The bottom of a frustrated band on an infinite decorated chain of three sites per cell

The operator cᵢ† puts a particle on site i. H is the sum of h over all shifts of the site numbers by multiples of 3. Enclose the lowest one-particle energy E₀ for
  (a) h = (−c₁†c₂ − c₁†c₃ − c₁†c₄ + 2c₂†c₆ + h.c.)
  (b) h = (−c₁†c₂ + 2c₁†c₃ + c₁†c₄ + 2c₂†c₆ + h.c.) + 2c₃†c₃
  (c) h = (−c₁†c₂ + c₁†c₃ + c₁†c₄ + c₂†c₆ + h.c.) + c₁†c₁ + 2c₃†c₃
  (d) h = (c₁†c₂ + c₁†c₃ − c₁†c₄ + c₂†c₆ + h.c.) + c₁†c₁

Bounds are rounded outwards (lower ones down, upper ones up). Percentages come from the rounded numbers as printed.

(a) For amplitudes that gain a phase z = exp(ik) per cell, H becomes
  [−z − z⁻¹, −1, −1]
  [−1, 0, 2z]
  [−1, 2z⁻¹, 0]
Making every hopping negative can only lower E₀, as replacing ψ by |ψ| shows. The least ratio Hψ/ψ of any positive ψ is then a lower bound (Barta). With all hoppings negative and z = 1, (7, 5, 5) goes to (−24, −17, −17), so E₀ ≥ −24/7 ≥ −3.43.

With the true signs, and x = cos k in [−1, 1], the leading minors of H + 2.5 are
  −2x + 2.5 ≥ 0.5, least at x = 1
  −5x + 5.25 ≥ 0.25, least at x = 1
  −0.5x + 0.625 ≥ 0.125, least at x = 1
The last is never negative and the others are positive, so by Sylvester's criterion E₀ ≥ −2.5. But det(H + 2.4) = 0.48x − 0.576 is −1.056 at x = −1, so a level lies below −2.4.

Hence −2.5 ≤ E₀ ≤ −2.4, a gap of 4.2% of the upper bound's depth below the spectrum's mean (at 0). Numerically (uncertified) E₀ ≈ −2.4495, so the lower bound has 51% of the slack.

(b) Now H(z) is
  [z + z⁻¹, −1, 2]
  [−1, 0, 2z]
  [2, 2z⁻¹, 2]
With all hoppings negative and z = 1, (7, 4, 4) goes to (−26, −15, −14), so E₀ ≥ −15/4 = −3.75.

With the true signs, the leading minors of H + 2.9 are
  2x + 2.9 ≥ 0.9, least at x = −1
  5.8x + 7.41 ≥ 1.61, least at x = −1
  12.42x + 13.109 ≥ 0.689, least at x = −1
So E₀ ≥ −2.9. But det(H + 2.8) = 10.88x + 10.432 is −0.448 at x = −1, so a level lies below −2.8.

Hence −2.9 ≤ E₀ ≤ −2.8, a gap of 2.9% of the upper bound's depth below the spectrum's mean (at 2/3). Numerically E₀ ≈ −2.8412, so the lower bound has 59% of the slack.

(c) Now H(z) is
  [1 + z + z⁻¹, −1, 1]
  [−1, 0, z]
  [1, z⁻¹, 2]
With all hoppings negative and z = 1, (7, 5, 3) goes to (−15, −10, −6), so E₀ ≥ −15/7 ≥ −2.15.

With the true signs, the leading minors of H + 1.7 are
  2x + 2.7 ≥ 0.7, least at x = −1
  3.4x + 3.59 ≥ 0.19, least at x = −1
  8.58x + 8.883 ≥ 0.303, least at x = −1
So E₀ ≥ −1.7. But det(H + 1.6) = 7.52x + 7.176 is −0.344 at x = −1, so a level lies below −1.6.

Hence −1.7 ≤ E₀ ≤ −1.6, a gap of 3.8% of the upper bound's depth below the spectrum's mean (at 1). Numerically E₀ ≈ −1.6554, so the upper bound has 55% of the slack.

(d) Now H(z) is
  [1 − z − z⁻¹, 1, 1]
  [1, 0, z]
  [1, z⁻¹, 0]
With all hoppings negative and z = 1, (7, 5, 5) goes to (−17, −12, −12), so E₀ ≥ −17/7 ≥ −2.43.

With the true signs, the leading minors of H + 1.8 are
  −2x + 2.8 ≥ 0.8, least at x = 1
  −3.6x + 4.04 ≥ 0.44, least at x = 1
  −2.48x + 2.672 ≥ 0.192, least at x = 1
So E₀ ≥ −1.8. But det(H + 1.7) = −1.78x + 1.703 is −0.077 at x = 1, so a level lies below −1.7.

Hence −1.8 ≤ E₀ ≤ −1.7, a gap of 4.9% of the upper bound's depth below the spectrum's mean (at 1/3). Numerically E₀ ≈ −1.7321, so the lower bound has 68% of the slack.